Young-diagram inequalities for the SU(4) chain of linked pentagons

For each n ∈ ℤ, the sites aₙ, bₙ, cₙ, dₙ and fₙ have four states (colours), P swaps two sites, and

H = Σₙ [P(aₙ, bₙ) + P(bₙ, dₙ) + P(dₙ, fₙ) + P(aₙ, cₙ) + P(cₙ, fₙ) + P(fₙ, aₙ₊₁)].

Bound the ground-state energy per cell, e, in exact rationals.

Bounds and percentage ranges are rounded outwards (lower ends down, upper ends up), but values after ≈ are rounded to the nearest. The gap and percentages come from the printed bounds.

Averaged over n, let x = ⟨P(aₙ, bₙ) + P(dₙ, fₙ)⟩/2, y = ⟨P(bₙ, dₙ)⟩, z = ⟨P(aₙ, cₙ) + P(cₙ, fₙ)⟩/2 and u = ⟨P(fₙ, aₙ₊₁)⟩, so that e = 2x + y + 2z + u. A block here is two groups of sites, with one coupling inside each and one between them. The sum P(A) of all swaps in a group equals Σ(column − row) over the boxes of its Young diagram, which has at most four rows and is written by row lengths. The swaps across are P(A; B) = P(A ∪ B) − P(A) − P(B), and α⊗β → γ gives the diagrams of A, B and A ∪ B. A block's lowest level, averaged over its images under the lattice's symmetries, is a linear inequality on the means, and a linear program combines these.

Single bonds give x ≥ −1, y ≥ −1, z ≥ −1 and u ≥ −1, so e ≥ −2 − 1 − 2 − 1 = −6. Such blocks of three, four, five or six gain nothing in x, y, z and u alone.

Bring in the uncoupled p = ⟨P(aₙ, dₙ) + P(bₙ, fₙ)⟩/2, which must cancel in the end:
- 2P(a₁, d₁; b₁) − P(a₁, d₁) is least for [11]⊗[1] → [111], at 2(−3 + 1) − (−1) = −3, tied with [2]⊗[1] → [21], so 2x + 2y − p ≥ −3.
- P(b₁, c₁, d₁; a₁, f₁) is least for [21]⊗[11] → [2111], at −5 − 0 + 1 = −4, so x + z + p ≥ −2.
Then e = (1/2)x + (1/2)(2x + 2y − p) + (1/2)(x + z + p) + (3/2)z + u ≥ −1/2 − 3/2 − 1 − 3/2 − 1 = −11/2 = −5.5. An optimal point is x = −1, y = −1/2, z = −1, u = −1, p = 0.

Bring in the uncoupled q = ⟨P(bₙ, cₙ) + P(cₙ, dₙ)⟩/2, r = ⟨P(dₙ, aₙ₊₁) + P(fₙ, bₙ₊₁)⟩/2 and t = ⟨P(cₙ, aₙ₊₁) + P(fₙ, cₙ₊₁)⟩/2, which must cancel in the end:
- P(a₁, b₁, f₁, a₂; c₁, d₁) is least for [211]⊗[2] → [2211], at −5 + 2 − 1 = −4, tied with [22]⊗[11] → [2211], [22]⊗[2] → [222] and [31]⊗[11] → [3111], so x + y + 2z + p + q + r + t ≥ −4.
- 3P(c₁, d₁, a₂; f₁) − P(c₁, d₁, a₂) is least for [111]⊗[1] → [1111], at 3(−6 + 3) − (−3) = −6, tied with [21]⊗[1] → [211] and [3]⊗[1] → [31], so 3x + 3z + 3u − q − r − t ≥ −6.
Then e = (1/3)(x + y + 2z + p + q + r + t) + (1/3)(2x + 2y − p) + (1/3)(3x + 3z + 3u − q − r − t) + (1/3)z ≥ −4/3 − 1 − 2 − 1/3 = −14/3 ≈ −4.6667. An optimal point is x = −7/15, y = −1, z = −1, u = −11/15, p = 1/15, q = −1/15, r = −1/15, t = −7/15.

All two-group blocks of up to six among seven consecutive sites (ordered a₁, b₁, c₁, d₁, f₁, a₂, …), with 18 unknowns, give e ≥ −272/59 ≈ −4.6102 from 9 inequalities, a separate certificate that is not printed. The uncoupled p, q, r and t were picked with hindsight, by trying subsets of the means in this program's certificate.

From above, take products of antisymmetrized blocks. A swap is −1 inside one, and between blocks its mean is the chance of equal colours. Periods of 1 and 2 cells were searched.
- Single sites, repeated every cell: give colour 1 to a₁, d₁, colour 2 to b₁, c₁ and colour 3 to f₁. Then x = 0, y = 0, z = 0 and u = 0, so e ≤ 0.
- Pairs, repeated every cell: antisymmetrize b₁d₁ in colours {1, 2} and f₁a₂ in colours {3, 4}; give colour 1 to c₁. Then x = 0, y = −1, z = 0 and u = −1, so e ≤ −2.
- Up to four sites, repeated every two cells: antisymmetrize a₁b₁c₁d₁ in a singlet, f₁a₂b₂ in colours {1, 2, 3} and c₂d₂f₂ in colours {1, 2, 4}. Then x = (−3×1 + 1/4)/4 = −11/16, y = (−1 + 2/9)/2 = −7/18, z = (−2×1 + 2/9 + 1/4)/4 = −55/144 and u = (−1 + 1/4)/2 = −3/8, so e ≤ −209/72 ≈ −2.9028.

Numerically, weighted clusters of 8 sites certify e ≥ −4.289 (0.5 s for the best cluster tried), and a matrix-product state of bond dimension 32 certifies e ≤ −3.904 (6 s). The gap between the rational bounds −272/59 (from all two-group blocks) and −209/72 is 1.71, about 32% of the best upper bound's depth below the infinite-temperature energy of 1.5. By the numerical bounds, the rational lower bound's own error is 18 to 42% of that gap.

The matrix-product state has x = −0.586, y = −0.825, z = −0.555, u = −0.797, p = −0.061, q = 0.384, r = −0.168 and t = −0.289 (uncertified).